The order of the low levels of LiH₄⁵⁺ (trigonal bipyramid, R = 1 bohr)

Two electrons move in the continuum around fixed nuclei: Li and H(1) are the poles of a trigonal bipyramid with every edge R, and H(2), H(3) and H(4) go round its equator, where R = 1. In atomic units Ĥ = h₁ + h₂ + 1/r₁₂, with h = −∇²/2 − 3/r_Li − 1/r_H(1) − 1/r_H(2) − 1/r_H(3) − 1/r_H(4). Energies omit the nuclear repulsion, 6·1/1 + 3·3/1 + 3/1.633 ≈ 16.837. The point group is C3v, with Li at (0, 0, 0.58), H(1) at (0, 0, −1.05) and H(2) at (0.58, 0, −0.23) and the others placed by symmetry. Levels are numbered 1¹A₁, 2¹A₁, … in each sector. How much of their order can be proved?

Bounds are rounded outwards (lower ones down, upper ones up). Gaps come from the printed numbers.

The states of h below −1.22 are counted by the eigenvalues above 1 of its Birman–Schwinger kernel. Expanding that in 1925 Sturmians, with a bound on the rest, shows that eigenvalue number 30 is at most 0.946, so there are only 29: 10×a₁ + 9×e + a₂. Gaussian orbitals |i⟩ approximate those, and 4×a₁ + 2×e more allow for correlation. Bounds on their residuals prove h ≥ Σ eᵢ|i⟩⟨i| − 1.22(1 − P), where P projects on all 37. These are the main ones used below, with their radius about the centre of charge, their mean inverse distance from each kind of centre (which shows where they sit) and their e:

orbital | √⟨r²⟩ | ⟨1/r_Li⟩ | ⟨1/r_H(1)⟩ | ⟨1/r_H(2)⟩ | e
1a₁ | 0.725 | 2.81 | 0.70 | 1.14 | −8.310
2a₁ | 0.956 | 1.34 | 1.27 | 1.26 | −5.586
1e | 1.13 | 0.99 | 0.75 | 1.10 | −4.360
3a₁ | 1.63 | 0.87 | 0.82 | 0.76 | −3.319
4a₁ | 1.6 | 0.93 | 1.00 | 0.77 | −3.146
2e | 1.7 | 0.77 | 0.68 | 0.72 | −2.682
3e | 1.8 | 0.63 | 0.56 | 0.68 | −2.450
5a₁ | 2.1 | 0.65 | 0.59 | 0.59 | −2.442

Without repulsion a configuration has its bare energy, the sum of its e. A state with an electron outside P is only known to lie above −8.310 − 1.22 = −9.530, a ceiling on every bound from these orbitals. Bazley's projection restores part of the repulsion: by Cauchy–Schwarz, 1/r₁₂ is at least the operator that is (Q r₁₂ Q)⁻¹ on a set Q of configurations and 0 elsewhere, so that replacement lowers every level. Here Q holds all 1369 products, and the true Ĥ in the same space gives upper bounds (68 s). Each gap is relative to the level's distance below the one-electron ion at −8.309.

level | leading configuration (uncertified) | its bare energy | lower | upper | gap
1¹A₁ | (1a₁)² 96% | −8.310 − 8.310 = −16.620 | −15.103 | −14.981 | 1.8%
1³A₁ | 1a₁ 2a₁ 99% | −8.310 − 5.586 = −13.896 | −13.054 | −13.038 | 0.34%
2¹A₁ | 1a₁ 2a₁ 94% | −8.310 − 5.586 = −13.896 | −12.728 | −12.636 | 2.1%
1³E | 1a₁ 1e 98% | −8.310 − 4.360 = −12.670 | −11.846 | −11.811 | 1.0%
1¹E | 1a₁ 1e 96% | −8.310 − 4.360 = −12.670 | −11.724 | −11.642 | 2.5%
2³A₁ | 1a₁ 3a₁ 97% | −8.310 − 3.319 = −11.629 | −10.937 | −10.918 | 0.73%
3¹A₁ | 1a₁ 3a₁ 93% | −8.310 − 3.319 = −11.629 | −10.850 | −10.797 | 2.1%
3³A₁ | 1a₁ 4a₁ 98% | −8.310 − 3.146 = −11.456 | −10.788 | −10.767 | 0.85%
4¹A₁ | 1a₁ 4a₁ 90% | −8.310 − 3.146 = −11.456 | −10.714 | −10.664 | 2.1%
2³E | 1a₁ 2e 96% | −8.310 − 2.682 = −10.992 | −10.345 | −10.320 | 1.2%
2¹E | 1a₁ 2e 93% | −8.310 − 2.682 = −10.992 | −10.320 | −10.282 | 1.9%
4³A₁ | 1a₁ 5a₁ 96% | −8.310 − 2.442 = −10.752 | −10.215 | −10.202 | 0.69%
5¹A₁ | 1a₁ 5a₁ 80% | −8.310 − 2.442 = −10.752 | −10.209 | −10.175 | 1.8%
3³E | 1a₁ 3e 96% | −8.310 − 2.450 = −10.760 | −10.181 | −10.161 | 1.1%
3¹E | 1a₁ 3e 96% | −8.310 − 2.450 = −10.760 | −10.175 | −10.152 | 1.2%

The same calculation puts every other level at −10.134 or above, so exactly 5·1 + 3·2 + 4·3 + 3·6 = 41 states lie lower, counting each level's spin and spatial degeneracy. The proved order is 1¹A₁ < 1³A₁ < 2¹A₁ < 1³E < 1¹E < 2³A₁ < 3¹A₁ < 3³A₁ < 4¹A₁ < {2³E, 2¹E} < {4³A₁, 5¹A₁, 3³E, 3¹E}, with chains of overlapping enclosures in braces. Within braces, 4³A₁ lies below 3³E and 3¹E.

Separate Temple–Lehmann bounds with correlated Gaussians narrow 1¹A₁ to [−14.991066, −14.990909], 1³A₁ to [−13.039793, −13.039466], 2¹A₁ to [−12.6470, −12.6449] and 1³E to [−11.81650, −11.81511].

Where one configuration makes up at least half of both a triplet and a singlet of the same symmetry, the best of these enclosures test Hund's rule. The means are those of the pure configuration in each spin:

configuration | levels | ⟨r₁₂⟩ | ⟨1/r₁₂⟩ | singlet − triplet | lower level
1a₁ 2a₁ | 1³A₁, 2¹A₁ | 1.30, 1.07 | 0.879, 1.33 | [0.392466, 0.394893] | triplet
1a₁ 1e | 1³E, 1¹E | 1.31, 1.16 | 0.884, 1.10 | [0.09111, 0.17450] | triplet
1a₁ 3a₁ | 2³A₁, 3¹A₁ | 1.63, 1.57 | 0.742, 0.901 | [0.068, 0.140] | triplet
1a₁ 4a₁ | 3³A₁, 4¹A₁ | 1.65, 1.63 | 0.710, 0.845 | [0.053, 0.124] | triplet
1a₁ 2e | 2³E, 2¹E | 1.69, 1.67 | 0.707, 0.771 | [0.000, 0.063] | undecided
1a₁ 5a₁ | 4³A₁, 5¹A₁ | 2.10, 2.09 | 0.572, 0.622 | [−0.007, 0.040] | undecided
1a₁ 3e | 3³E, 3¹E | 1.85, 1.84 | 0.628, 0.648 | [−0.014, 0.029] | undecided